A ladder of bounds on the lowest ¹A₁g, ³E₁u and ¹E₁u levels of two electrons on six charges 5/4 (regular hexagon, R = 1.5 bohr)

Two electrons move in the continuum around fixed point charges: X(1), X(2), X(3), X(4), X(5) and X(6) go round a regular hexagon of side R, where R = 1.5. In atomic units Ĥ = h₁ + h₂ + 1/r₁₂, with h = −∇²/2 − (5/4)/r_X(1) − (5/4)/r_X(2) − (5/4)/r_X(3) − (5/4)/r_X(4) − (5/4)/r_X(5) − (5/4)/r_X(6). Energies omit the Coulomb energy among the centres, 6·(25/16)/1.5 + 6·(25/16)/2.598 + 3·(25/16)/3 ≈ 11.421. The point group is D6h, with X(1) at (1.50, 0, 0) and the others placed by symmetry. In each of the sectors ¹A₁g (totally symmetric), ³E₁u (transforming like x) and ¹E₁u, the levels are E₀ ≤ E₁ ≤ …, with each multiplet counted once. Enclose E₀.

Bounds are rounded outwards (lower ones and ρ down, upper ones up). Percentage gaps come from the printed numbers.

The simplest bound unites the centres. With the hydrogen-like g_A = −∇²/2 − 7.5/r_A, h = (1/6)g_X(1) + (1/6)g_X(2) + (1/6)g_X(3) + (1/6)g_X(4) + (1/6)g_X(5) + (1/6)g_X(6), so dropping the repulsion and filling each g's shells gives at least −56.25 for singlets (1s²) and −35.15625 for triplets (1s 2s). The states of h below −1.82 are counted by the eigenvalues above 1 of its Birman–Schwinger kernel. Expanding that in 1224 Sturmians, with a bound on the rest, shows that eigenvalue number 15 is at most 0.953, so there are only 14: 3×a₁g + 2×e₁u + e₂g + a₂u + b₁u + e₁g + b₂u. Gaussian orbitals |i⟩ approximate those, and 2×a₁g + e₁u + e₁g + b₁u + b₂u more allow for correlation. Bounds on their residuals prove h ≥ Σ eᵢ|i⟩⟨i| − 1.82(1 − P), where P projects on all 22. These are the main ones used below, with their radius about the centre of charge and their e:

orbital | √⟨r²⟩ | e
1a₁g | 1.42 | −4.368
1e₁u | 1.65 | −3.821
1e₂g | 1.88 | −3.031
2a₁g | 2.0 | −2.592
3a₁g | 2.5 | −2.137
2e₁u | 2.9 | −1.989

¹A₁g has 5·6/2 (a₁g⊗a₁g) + 3·4/2 (e₁u⊗e₁u) + 1·2/2 (e₂g⊗e₂g) + 1·2/2 (a₂u⊗a₂u) + 2·3/2 (b₁u⊗b₁u) + 2·3/2 (e₁g⊗e₁g) + 2·3/2 (b₂u⊗b₂u) = 32 configurations. ³E₁u has 5·3 (a₁g⊗e₁u) + 3·1 (e₁u⊗e₂g) + 1·2 (e₂g⊗b₁u) + 1·2 (e₂g⊗b₂u) + 1·2 (a₂u⊗e₁g) = 24 configurations. ¹E₁u has 5·3 (a₁g⊗e₁u) + 3·1 (e₁u⊗e₂g) + 1·2 (e₂g⊗b₁u) + 1·2 (e₂g⊗b₂u) + 1·2 (a₂u⊗e₁g) = 24 configurations. Without repulsion a configuration has its bare energy, the sum of its e. A state with an electron outside P is only known to lie above −4.368 − 1.82 = −6.188, a ceiling on every bound from these orbitals. Bazley's projection restores part of the repulsion: by Cauchy–Schwarz, 1/r₁₂ is at least the operator that is (Q r₁₂ Q)⁻¹ on a set Q of configurations and 0 elsewhere, so that replacement lowers every level.

Alone in Q, a configuration is lifted by 1/⟨r₁₂⟩, which is less than its true ⟨1/r₁₂⟩, while the others stay at their bare energies. The lowest few are:

sector | configuration | bare | ⟨r₁₂⟩ | bare + 1/⟨r₁₂⟩ | ⟨1/r₁₂⟩
¹A₁g | (1a₁g)² | −4.368 − 4.368 = −8.736 | 1.852 | −8.20 | 0.693
¹A₁g | (1e₁u)² | −3.821 − 3.821 = −7.642 | 2.076 | −7.16 | 0.718
¹A₁g | 1a₁g 2a₁g | −4.368 − 2.592 = −6.960 | 2.180 | −6.50 | 0.661
¹A₁g | 1a₁g 3a₁g | −4.368 − 2.137 = −6.505 | 2.687 | −6.13 | 0.456
³E₁u | 1a₁g 1e₁u | −4.368 − 3.821 = −8.189 | 2.426 | −7.78 | 0.460
³E₁u | 1e₁u 1e₂g | −3.821 − 3.031 = −6.852 | 2.327 | −6.42 | 0.513
³E₁u | 1e₁u 2a₁g | −3.821 − 2.592 = −6.413 | 2.509 | −6.01 | 0.495
³E₁u | 1a₁g 2e₁u | −4.368 − 1.989 = −6.357 | 3.047 | −6.03 | 0.392
¹E₁u | 1a₁g 1e₁u | −4.368 − 3.821 = −8.189 | 1.596 | −7.56 | 0.818
¹E₁u | 1e₁u 1e₂g | −3.821 − 3.031 = −6.852 | 2.278 | −6.41 | 0.639
¹E₁u | 1e₁u 2a₁g | −3.821 − 2.592 = −6.413 | 2.252 | −5.97 | 0.578
¹E₁u | 1a₁g 2e₁u | −4.368 − 1.989 = −6.357 | 3.023 | −6.03 | 0.441

With Q made of all configurations of the lowest orbitals (27 s in all), each sector's first two levels are bounded as follows:

orbitals | size of Q in ¹A₁g | E₀ ≥ | E₁ ≥ | size of Q in ³E₁u | E₀ ≥ | E₁ ≥ | size of Q in ¹E₁u | E₀ ≥ | E₁ ≥
1 | 1 | −8.197 | −7.642 | 0 | −8.189 | −6.852 | 0 | −8.189 | −6.852
3 | 2 | −8.170 | −7.087 | 1 | −7.777 | −6.852 | 1 | −7.563 | −6.852
5 | 3 | −8.167 | −7.054 | 2 | −7.769 | −6.413 | 2 | −7.532 | −6.413
6 | 4 | −8.165 | −7.053 | 2 | −7.769 | −6.413 | 2 | −7.532 | −6.413
8 | 7 | −8.149 | −7.043 | 4 | −7.758 | −6.396 | 4 | −7.529 | −6.357
14 | 14 | −8.144 | −7.027 | 11 | −7.753 | −6.385 | 11 | −7.510 | −6.323
19 | 23 | −8.139 | −7.016 | 19 | −7.748 | −6.383 | 19 | −7.501 | −6.320
22 | 32 | −8.137 | −7.012 | 24 | −7.748 | −6.380 | 24 | −7.498 | −6.316

For a normalized ψ of K symmetrized correlated Gaussians, λ = ⟨Ĥ⟩ is an upper bound and r = (Ĥ − λ)ψ is the residual. If λ < ρ ≤ E₁, then (Ĥ − E₀)(Ĥ − ρ) ≥ 0, which gives Temple's E₀ ≥ λ − ‖r‖²/(ρ − λ). Even with half its kinetic energy, h is certified to stay above −5.5. So with T the electrons' kinetic energy and any s > 0, Ĥ + c ≥ (T + s)/2 for c = 11 + s/2. Dividing the product by Ĥ + c discounts the residual's short wavelengths, and gives the weighted bound E₀ ≥ λ − μ(ρ + c)/(ρ − λ) for a certified μ ≥ 2⟨r|(T + s)⁻¹|r⟩. Both norms are rounded up far enough to cover the rounding of λ.

¹A₁g has ρ = −7.012, s = 2 and c = 12:

K | λ | ‖r‖² | μ | Temple's bound | weighted bound | seconds
1 | −8.007 | 2.12 | 0.219 | −10.14 | −9.105 | 0.2
2 | −8.075 | 1.49 | 0.0821 | −9.48 | −8.461 | 0.3
4 | −8.105 | 1.14 | 0.0337 | −9.15 | −8.259 | 0.8
8 | −8.1160 | 0.681 | 0.0108 | −8.733 | −8.1648 | 1.9
16 | −8.11984 | 0.356 | 0.00175 | −8.442 | −8.12772 | 5.4
32 | −8.12042 | 0.133 | 0.000264 | −8.241 | −8.12161 | 16
64 | −8.120516 | 0.0566 | 2.62×10⁻⁵ | −8.1716 | −8.120634 | 55

In the last row ρ − λ = 1.108516, so the weighted bound subtracts 2.62×10⁻⁵·4.988/1.108516 ≤ 0.000118.

³E₁u has ρ = −6.38, s = 2 and c = 12:

K | λ | ‖r‖² | μ | Temple's bound | weighted bound | seconds
1 | −7.603 | 2.40 | 0.245 | −9.57 | −8.729 | 0.2
2 | −7.675 | 1.72 | 0.106 | −9.01 | −8.136 | 0.3
4 | −7.721 | 1.35 | 0.0397 | −8.73 | −7.888 | 0.6
8 | −7.7349 | 0.742 | 0.0139 | −8.283 | −7.7926 | 1.7
16 | −7.7400 | 0.469 | 0.00324 | −8.085 | −7.7534 | 4.6
32 | −7.74119 | 0.202 | 0.000563 | −7.890 | −7.74352 | 15
64 | −7.741389 | 0.0802 | 7.71×10⁻⁵ | −7.8003 | −7.741708 | 50

In the last row ρ − λ = 1.361389, so the weighted bound subtracts 7.71×10⁻⁵·5.62/1.361389 ≤ 0.000319.

¹E₁u has ρ = −6.316, s = 2 and c = 12:

K | λ | ‖r‖² | μ | Temple's bound | weighted bound | seconds
1 | −7.241 | 2.40 | 0.350 | −9.84 | −9.392 | 0.2
2 | −7.385 | 1.98 | 0.138 | −9.24 | −8.119 | 0.3
4 | −7.428 | 1.36 | 0.0605 | −8.66 | −7.738 | 0.7
8 | −7.450 | 0.995 | 0.0210 | −8.328 | −7.556 | 1.5
16 | −7.4585 | 0.466 | 0.00478 | −7.867 | −7.4823 | 4.2
32 | −7.46034 | 0.283 | 0.000868 | −7.708 | −7.46466 | 14
64 | −7.460647 | 0.111 | 0.000121 | −7.5577 | −7.461248 | 50

In the last row ρ − λ = 1.144647, so the weighted bound subtracts 0.000121·5.684/1.144647 ≤ 0.000601.

Here are the lower bounds together. In brackets is each one's gap to the best upper bound, relative to the ionization energy (the ion's ground energy, from a separate trial function, less this level's upper bound: −4.367 + 8.120 = 3.753 for ¹A₁g, −4.367 + 7.741 = 3.374 for ³E₁u, −4.367 + 7.460 = 3.093 for ¹E₁u).

method | ¹A₁g | ³E₁u | ¹E₁u
united centres | −56.25 (1282%) | −35.157 (813%) | −56.25 (1577%)
bare | −8.736 (16%) | −8.189 (13%) | −8.189 (24%)
Bazley, one configuration | −8.197 (2.0%) | −7.777 (1.1%) | −7.563 (3.3%)
Bazley, 22 orbitals | −8.137 (0.44%) | −7.748 (0.20%) | −7.498 (1.2%)
Temple | −8.1716 (1.4%) | −7.8003 (1.7%) | −7.5577 (3.1%)
weighted | −8.120634 (0.0031%) | −7.741708 (0.0095%) | −7.461248 (0.019%)
E₀ ∈ | [−8.120634, −8.120516] | [−7.741708, −7.741389] | [−7.461248, −7.460647]

³E₁u − ¹A₁g is in [0.378808, 0.379245], and the first row whose bound on ³E₁u proves that order is "Bazley, one configuration". ¹E₁u − ¹A₁g is in [0.659268, 0.659987], and the first row whose bound on ¹E₁u proves that order is "Bazley, one configuration". Adding at least 11.420 for the centres puts ¹A₁g above 3.299, at least 4.861 above separated centres with one 1s electron on a charge 5/4 and one 1s electron on another charge 5/4 (−25/32 − 25/32 = −1.5625). Adding at least 11.420 for the centres puts ³E₁u above 3.678, at least 5.240 above separated centres with one 1s electron on a charge 5/4 and one 1s electron on another charge 5/4. The lowest triplet is ³E₁u, as the same methods give ³A₂g ≥ −7.160, ³E₂g ≥ −6.929, ³A₂u ≥ −6.734 and at least −6.498 in every other sector. The last trial functions have these means, which are not bounds (Σ runs over the electrons, and equivalent centres are averaged):

state | kinetic energy | r₁₂ | 1/r₁₂ | Σ1/r_X(1)
¹A₁g | 1.703 | 2.18 | 0.552 | 1.383
³E₁u | 2.221 | 2.55 | 0.433 | 1.386
¹E₁u | 2.156 | 1.91 | 0.649 | 1.369